The Ising ferromagnet in a field on a two-dimensional net with coordination 3 and 6, from its Lee–Yang zeros

The infinite net has sites A, B, C and D in each cell (r₁,r₂). The bonds are A–B, A–B(1,0), A–D(0,−1), B–B(1,0), B–C, B–C(−1,0), C–C(1,0), C–D, C–D(−1,0) and their translates, where a bare letter means cell 0. Relative to all spins up, each bond of unlike spins has weight u = e^(−2βJ) = 2/3, and each down spin z = e^(−2βh) = 1/3. Bound p = lim (ln Z)/N per site.

Bounds are rounded outwards (lower ones down, upper ones up), and the table's gaps come from the printed numbers.

By Lee and Yang all zeros lie at z = e^(iθ), so p is the mean of g(x) = ½ ln(4/9 + (1/3)x) over x = 2 − 2cos θ in [0, 4], and g's derivatives alternate in sign. The cluster expansion p = Σ bₖzᵏ gives cₖ = ⟨cos kθ⟩ = −k bₖ, and then ⟨x⟩ = 2 − 2c₁, ⟨x²⟩ = 6 − 8c₁ + 2c₂, and so on.

A cell has two sites of coordination 3 and two sites of coordination 6, nine bonds, four triangles and four four-rings. Expanding the density of down spins on Weitz's tree of self-avoiding walks gives, per cell of four sites:
4b₁ = 2u³ + 2u⁶, so c₁ = −140/729
4b₂ = u⁴ − 2u⁶ + 4u⁷ − 4u⁹ + 4u¹⁰ − 5u¹², so c₂ ≈ −0.09142
4b₃ = −2u⁷ + 6u⁸ + (14/3)u⁹ − 16u¹⁰ + 12u¹¹ + 12u¹² − 34u¹³ + 6u¹⁴ + 20u¹⁵ − 26u¹⁶ + (56/3)u¹⁸, so c₃ ≈ −0.04258
4b₄ = −(1/2)u⁸ + 4u⁹ + 10u¹⁰ − 26u¹¹ + 18u¹² + 64u¹³ − 130u¹⁴ − 28u¹⁵ + 182u¹⁶ − 156u¹⁷ − 78u¹⁸ + 254u¹⁹ − 82u²⁰ − 112u²¹ + 162u²² − (165/2)u²⁴, so c₄ ≈ −0.06588
4b₅ = 2u¹⁰ + 12u¹¹ − 16u¹² + 6u¹³ + 146u¹⁴ − (1308/5)u¹⁵ − 240u¹⁶ + 748u¹⁷ − 464u¹⁸ − 888u¹⁹ + 1676u²⁰ − 80u²¹ − 1702u²² + 1670u²³ + 416u²⁴ − 1866u²⁵ + 794u²⁶ + 660u²⁷ − 1012u²⁸ + (2002/5)u³⁰, so c₅ ≈ −0.05728
The next cₖ are about −0.0528, −0.0448, −0.0304, −0.0162.

For k = 0, 1, …, the moments mₖ = ⟨xᵏ⟩ begin 1, 1738/729, 3907958/531441, then about 24.7494, 86.9390, 313.347. The means of (4 − x)xᵏ begin 1178/729, 1160050/531441, then about 4.66460, 12.0588, 34.4088. These means, and the rules and series below, use the unrounded cₖ.

A Gauss, Radau or Lobatto rule replaces the spectrum by a few weighted nodes with the same moments up to order K, fixing none, one or both ends of x's range as nodes. The others are the roots of a polynomial that is orthogonal under the weight which vanishes at those ends. The rule integrates a Hermite interpolant of g, whose remainder has one sign, so rules with a node at 0 give lower bounds and the others upper bounds.
K = 1: Lobatto gives (589/1458) g(0) + (869/1458) g(4) ≈ −0.164 + 0.171, so p ≥ 0.007.
   Gauss gives g(1738/729), so p ≤ 0.108.
K = 2: Radau gives 0.22705 g(0) + 0.77295 g(3.0844) ≈ −0.0921 + 0.1496, so p ≥ 0.057.
   Radau gives 0.6100 g(1.351) + 0.3900 g(4) ≈ −0.0339 + 0.1122, so p ≤ 0.079.
K = 3: Lobatto gives 0.1486 g(0) + 0.5483 g(2.137) + 0.3031 g(4) ≈ −0.0603 + 0.0399 + 0.0872, so p ≥ 0.0668.
   Gauss, from the roots of x² − 4.32311x + 2.95316, gives 0.41514 g(0.85039) + 0.58486 g(3.4727) ≈ −0.0659 + 0.1378, so p ≤ 0.0719.
K = 4: Radau, from the roots of x² − 5.1260x + 5.4296, gives 0.10356 g(0) + 0.40770 g(1.4956) + 0.48874 g(3.6304) ≈ −0.04199 − 0.01197 + 0.12305, so p ≥ 0.0690.
   Radau, from the roots of x² − 3.3554x + 1.6460, gives 0.3092 g(0.5966) + 0.4541 g(2.759) + 0.2367 g(4) ≈ −0.0682 + 0.0705 + 0.0681, so p ≤ 0.0704.

Gaps are relative to the last row's midpoint, p ≈ 0.0699.
K | p ≥ | p ≤ | gap/p
5 | 0.06966 | 0.07002 | 0.52%
6 | 0.069824 | 0.069922 | 0.14%
7 | 0.069868 | 0.069896 | 0.040%
8 | 0.0698804 | 0.0698882 | 0.011%
9 | 0.0698839 | 0.0698862 | 0.0033%
These rules and 9 exact moments took 1 s. The cluster expansion begins with about 0.06401 + 0.005079 + 0.0005257 + 0.0002033 ≈ 0.06982. Over a range of z, K = 8 gives:
z | p ≥ | p ≤
1/10 | 0.019677 | 0.019678
1/4 | 0.051167 | 0.051168
1/3 | 0.069880 | 0.069889
1/2 | 0.11064 | 0.11090
3/4 | 0.1809 | 0.1878
9/10 | 0.219 | 0.249

The magnetization is M = ⟨(8/9)/(4/9 + (1/3)x)⟩. That function's derivatives have the opposite signs, so the K = 9 rules swap sides and give 0.846191 ≤ M ≤ 0.846234. Using only |cₖ| ≤ 1 beyond order 9 would leave a gap of 4.9×10⁻⁶ in p, 2.1 times the one in the row K = 9.